Moment hierarchy for the mixed-spin (2, 1/2) Heisenberg model on the anisotropic kagome lattice, J = (0.5, 1)

Spins 2 (A sites) and 1/2 (B sites) sit on the infinite anisotropic kagome lattice. Its 2D cell has three sites (A, B1, B2), and B1(0,1) is B1 shifted by (0,1) cells. Each cell's six bonds form two symmetry classes:
class 1, J₁ = 0.5: A–B1, A–B1(0,1), A–B2, A–B2(−1,1) (making a connected net)
class 2, J₂ = 1: B1–B2, B1–B2(−1,0) (making chains)
H = Σ J Sᵢ·Sⱼ counts each bond once, with ħ = 1. Bound the ground-state energy per site, e.

Bounds and proved ranges are rounded outwards (lower ends down, upper ends up), and a tiny safety margin can shift even round values. Gaps and percentages come from the printed numbers.

Let c₁, c₂ be the means of ⟨S·S⟩ over each class. Then e = (2/3)c₁ + (2/3)c₂. Squares give a first bound. Their four-spin terms cancel by S×S = iS, and an unbonded pair is given its extreme S·S.
Let S be B1's spin, and L₁ the sum over A, A(0,−1) and L₂ the sum over B2, B2(−1,0). For U = −4.6 S − 0.4 L₁ − 0.5 L₂ + iS×(0.9 L₁ + L₂) and V = 2.3 + S·(0.9 L₁ + L₂),
  0 ≤ U†·U + V² = 21.16 + 14.57 S·L₁ + 16.4 S·L₂ + 0.7675 L₁² + 1.75 L₁·L₂ + L₂².
On average S·L₁ = 2c₁, S·L₂ = 2c₂, L₁² ≤ 20, L₁·L₂ ≤ 2 + 2c₁ and L₂² ≤ 2, so 32.64 c₁ + 32.8 c₂ ≥ −42.01.
Multiplying by 0.02033 gives e ≥ −0.85407 + R, with the remainder R = 0.0031 c₁ − 0.00016 c₂ (rounded away from zero). Since c₁ ≥ −3/2 and c₂ ≤ 1/4, R ≥ −0.00469. So e ≥ −0.8588.

Any state bounds e from above. These repeat a unit along the given cell vectors, perhaps with commuting or disjoint gates on top, so that interval arithmetic can evaluate them on the infinite lattice.
optimized unit | repeated by | e ≤
three unentangled spins | (1,0) (0,1) | −0.5 + 10⁻⁶
three spins with 6 commuting gates exp(−iθSᶻSᶻ), one a bond, in local axes | (1,0) (0,1) | −0.6433
one 11-site and one 10-site cluster | (3,1) (1,−2) | −0.6268
one 11-site and one 7-site cluster joined by four 3-site gates | (2,0) (1,−3) | −0.6752

The matrix ⟨P†Q⟩ over any list of operators is positive semidefinite in every state. A ground state averaged over symmetries keeps its energy, so entries can be equated under translations and 4 point operations, and many vanish or coincide by spin symmetries and time reversal. Optimizing over the remaining entries, or moments, is a semidefinite program, whose dual certificate is verified in interval arithmetic. Lists are centred on A and B1, with 1 included, and reach is the sum of an operator's sites' distances from the centre, in bonds. For example, with A, B1, B2 as sites 0 to 2, the matrix's real part, summed over components, includes
P \ Q | S₀ | S₁ | S₂ | iS₀×S₁ | iS₀×S₂
S₀ | 6 | c₁ | c₁ | −c₁ | −c₁
S₁ | c₁ | 3/4 | c₂ | c₁ | 0
S₂ | c₁ | c₂ | 3/4 | 0 | c₁
iS₀×S₁ | −c₁ | c₁ | 0 | 3 − (1/2)c₁ | 6c₂ − Re⟨(S₀·S₁)(S₀·S₂)⟩
iS₀×S₂ | −c₁ | 0 | c₁ | 6c₂ − Re⟨(S₀·S₁)(S₀·S₂)⟩ | 3 − (1/2)c₁

rung | operators added (how many at each centre) | moments | e ≥ | relative gap to −0.6752 | uncertified c₁, c₂ | seconds
1 | Sᵢ to reach 1 (5+5) | 7 | −1.0001 | 48% | −1.50, −0.001 | <0.1
2 | Sᵢ to reach 4 (45+45) | 88 | −1.0001 | 48% | −1.50, −0.001 | <0.1
3 | Sᵢ·Sⱼ on bonds to reach 4 (18+18) | 139 | −0.7731 | 14% | −1.20, 0.04 | <0.1
4 | Sᵢ×Sⱼ on bonds to reach 5 (34+34) | 347 | −0.7171 | 6.2% | −1.18, 0.10 | 0.2
5 | rank-2 SᵢSⱼ on bonds to reach 4 (18+18) | 347 | −0.7171 | 6.2% | −1.18, 0.10 | 0.2
6 | products of spins two steps apart to reach 3 (60+60) | 893 | −0.7012 | 3.9% | −1.14, 0.09 | 0.8
7 | three-spin products to reach 3 (56+56) | 1372 | −0.6911 | 2.4% | −1.16, 0.12 | 2
8 | Sᵢ to reach 5 (67+67); Sᵢ·Sⱼ on bonds to reach 10 (118+118); Sᵢ×Sⱼ on bonds to reach 9 (104+104); rank-2 SᵢSⱼ on bonds to reach 9 (104+104); products of spins two steps apart to reach 6 (264+264); three-spin products to reach 5 (104+104) | 6896 | −0.6892 | 2.1% | −1.16, 0.13 | 110
Rank 2 is the symmetric traceless part of the tensor product, and pairs two steps apart get all three products. Three-spin products live on connected triples, as Sᵢ(Sⱼ·Sₖ) and Sᵢ·(Sⱼ×Sₖ). The levels of a two-arm star require 2c₁ ≥ −2.5, but rungs 1 and 2 have −3.00 and −3.00. Rung 3 has −2.40.

Starting from rung 7's −0.6911, each group of operators is either dropped or extended by one shell, and the extensions' gains were used to choose rung 8:
operators | e ≥ if dropped | next reach (how many) | moments | e ≥ if extended
Sᵢ | −0.6973 | 5 (67+67) | 1674 | −0.6911
Sᵢ·Sⱼ on bonds | −0.6917 | 5 (34+34) | 1494 | −0.6910
Sᵢ×Sⱼ on bonds | −0.6984 | 6 (44+44) | 1504 | −0.6910
rank-2 SᵢSⱼ on bonds | −0.6911 | 5 (34+34) | 1494 | −0.6911
products of spins two steps apart | −0.6939 | 4 (114+114) | 1878 | −0.6908
three-spin products | −0.7012 | 4 (88+88) | 2107 | −0.6908
Dropping three-spin products costs most, 0.0101 or 64% of that rung's gap. Adding Sᵢ·Sⱼ on bonds gained 0.227 at first, but only 0.0006 of that is lost by dropping them now.

Rung 8 raises the −0.8588 worked out above to −0.6892, with a separate certificate that isn't printed. So −0.6892 ≤ e ≤ −0.6752, which is 0.1752 to 0.1892 below the unentangled state's −0.5. Diagonalizing 12 sites with periods (2,0) (1,−2) gives an uncertified −0.6907, which the lower bound rules out for the infinite lattice. Minimizing and maximizing a mean under rung 7 and e ≤ −0.6752 bounds it too.
symmetry-averaged mean | rung 8, uncertified | best trial state | proved range
c₁ | −1.159 | −1.184 | −1.218 to −1.001
c₂ | 0.126 | 0.171 | −0.011 to 0.205
S·S on A–B1(1,0) (2 steps) | −0.436 | not run | −0.765 to 0.268
S·S on A–A(0,1) (2 steps) | 3.060 | not run | 1.345 to 3.599
S·S on A–A(1,0) (3 steps) | 2.614 | not run | −2.980 to 3.727
S·S on A–B1(−1,0) (3 steps) | −0.520 | not run | −0.967 to 0.852
S·S on A–A(1,1) (4 steps) | 2.878 | not run | not run

At other values of J₁, rung 7 and a state with commuting gates, its repeating unit and angles chosen afresh for each row, give these bounds, beside the rung's uncertified means:
J₁ | e ≥ | e ≤ | relative gap | c₁ | c₂ | S·S on A–B1(1,0)
−0.1 | −0.3187 | −0.2764 | 15% | 0.17 | −0.44 | 0.08
0.1 | −0.3204 | −0.2775 | 15% | −0.20 | −0.44 | −0.09
0.3 | −0.4233 | −0.3679 | 15% | −0.69 | −0.22 | 0.18
0.7 | −1.0070 | −0.9568 | 5.2% | −1.20 | 0.17 | −0.59
0.9 | −1.3283 | −1.2709 | 4.5% | −1.21 | 0.18 | −0.65
1.3 | −1.9749 | −1.8996 | 4.0% | −1.21 | 0.20 | −0.71